Stability against breakup of an exciton on a neutral donor with hole mass 1.5 and electron mass 1

Four point charges move in continuous three-dimensional space, with H = Σ pᵢ²/2mᵢ + Σᵢ<ⱼ qᵢqⱼ/rᵢⱼ and ħ = 1. Particles 1 to 4 have charges +1, +1, −1, −1 and masses ∞, 1.5, 1, 1. E is the bottom of the spectrum, with identical particles symmetric in space. Labels such as 13 name groups of particles. Is there a bound state, and by how much?

All bounds are rounded outwards (lower ones down, upper ones up), with T and the required −V rounded up. Percentages come from the printed numbers and, except the first trial function's, are rounded down.

By the HVZ theorem the continuum starts at the lowest breakup into two fragments. A trial energy proves binding only against lower bounds on those. A fragment with no attraction counts as 0, and a pair with attraction −g/r and ν = 1/mᵢ + 1/mⱼ has −g²/(2ν). Triples are bounded below by a verified local energy (Barta) or by their pairs. Upper bounds come from Gaussians or from their own breakups. Rounded outwards:
13, 14: g = 1, ν = 1, energy −0.5
23, 24: g = 1, ν = 5/3, energy −0.3
123, 124: [−0.50174, −0.50000], not shown to be below its pair 13
134: [−0.53050, −0.52774], at least 5.5% below its pair 13
234: [−0.31559, −0.31367], at least 4.5% below its pair 23

The breakups, up to symmetry, are:
fragments | their charges | energy
13 + 24 | 0, 0 | −0.8
134 + 2 | −1, +1 | [−0.53050, −0.52774]
123 + 4 | +1, −1 | [−0.50174, −0.50000]
234 + 1 | −1, +1 | [−0.31559, −0.31367]
12 + 34 | +2, −2 | 0
The lowest is 13 + 24.

A first trial function is exp(−Σ aᵢⱼrᵢⱼ²), with a₁₃ = a₁₄ = 0.13, a₂₃ = a₂₄ = 0.041 and the rest zero. Its kinetic energy is (3/2)Σaν ≈ (3/2)(2 × 0.13 × 1 + 2 × 0.041 × 5/3) ≈ 0.595. Each ⟨1/r⟩ is √(8/(πΩ)), where Ω is the pair's resistance in a network of conductances aᵢⱼ: Ω₁₂ = 16.04, Ω₁₃ = Ω₁₄ = 6.770, Ω₂₃ = Ω₂₄ = 15.12, Ω₃₄ = 11.70. The potential energy is 0.3984 − 2 × 0.6133 − 2 × 0.4104 + 0.4665 ≈ −1.183. The total, about −0.588, is 27% short of −0.80000.

Sums of such Gaussians, symmetrized and with every aᵢⱼ locally optimized as a random search adds terms, under a growing cap on their widths, give in ball arithmetic the upper bounds U. Margins are relative, and rounded down.
Gaussians | U | margin below −0.80000 | seconds
1 | −0.692 | −13.5% | 0.01
3 | −0.792 | −1.00% | 0.07
8 | −0.830 | 3.75% | 0.2
20 | −0.84257 | 5.32% | 0.8
60 | −0.84492 | 5.61% | 2.0
200 | −0.84510 | 5.63% | 10

U first passes −0.80000 with eight Gaussians. The system is bound, by at least 0.0451. A separate splitting of H into triples gives E ≥ −0.9839, so the binding energy is at most 0.184.

In the last trial state (⟨1/r⟩ is rounded so as to raise the energy, and ⟨r⟩ is uncertified):
pairs | qᵢqⱼ | ⟨1/r⟩ | ⟨r⟩ | ⟨r⟩ of the pair alone
12 | +1 | 0.39536 | 3.15 | –
13, 14 | −1 | 0.74491 | 2.20 | 1.50
23, 24 | −1 | 0.49428 | 2.97 | 2.50
34 | +1 | 0.39284 | 3.34 | –
Its potential energy is thus V ≤ −1.6901, and its kinetic energy is found to be T ≤ 0.20616/m₂ + 0.35384/m₃ + 0.35384/m₄. For other masses the same state, best dilated, gives E ≤ −V²/(4T). That proves binding if it's below each breakup whose fragments don't have opposite charges, since a 1/r tail binds any that do. For example:
change | T | E ≤ | those breakups ≥ | verdict
m₂ × 0.5 | 0.98256 | −0.7267 | −0.7143 (13 + 24) | bound
m₂ × 0.9 | 0.86040 | −0.8299 | −0.7873 (13 + 24) | bound
m₂ × 1.1 | 0.83263 | −0.8576 | −0.8114 (13 + 24) | bound
m₂ × 2 | 0.77640 | −0.9197 | −0.8750 (13 + 24) | bound
m₃ × 0.5 | 1.1990 | −0.5955 | −0.6875 (14 + 23) | undecided
m₃ × 0.9 | 0.88444 | −0.8074 | −0.7813 (14 + 23) | bound
m₃ × 1.1 | 0.81296 | −0.8784 | −0.8500 (13 + 24) | bound
m₃ × 2 | 0.66820 | −1.0687 | −1.3000 (13 + 24) | undecided
m₃ and m₄ × 0.5 | 1.5528 | −0.4598 | −0.4375 (13 + 24) | bound
m₃ and m₄ × 0.9 | 0.92376 | −0.7730 | −0.7313 (13 + 24) | bound
m₃ and m₄ × 1.1 | 0.78079 | −0.9145 | −0.8674 (13 + 24) | bound
m₃ and m₄ × 2 | 0.49128 | −1.4535 | −1.4286 (13 + 24) | bound
At the original masses it's enough that −V ≥ 1.6446 > √(4 × 0.84512 × 0.80000). The repulsions add up to at most 0.7882 and can only raise thresholds, so they could all be 5.7% stronger.

Suppose that only one level of the trial state's symmetry lay below ρ = −0.80000, which isn't proved. With the state's variance of 0.0137 and ρ − U ≥ 0.0451, Temple's inequality would give E ≥ −0.8451090 − 0.0137/0.0451 ≥ −1.149, no better than −0.9839. A further calculation, which weights the residual by the inverse kinetic energy (Lehmann and Goerisch), would give −0.845467. Without the hypothesis, this shows only that some level lies between that value and ρ.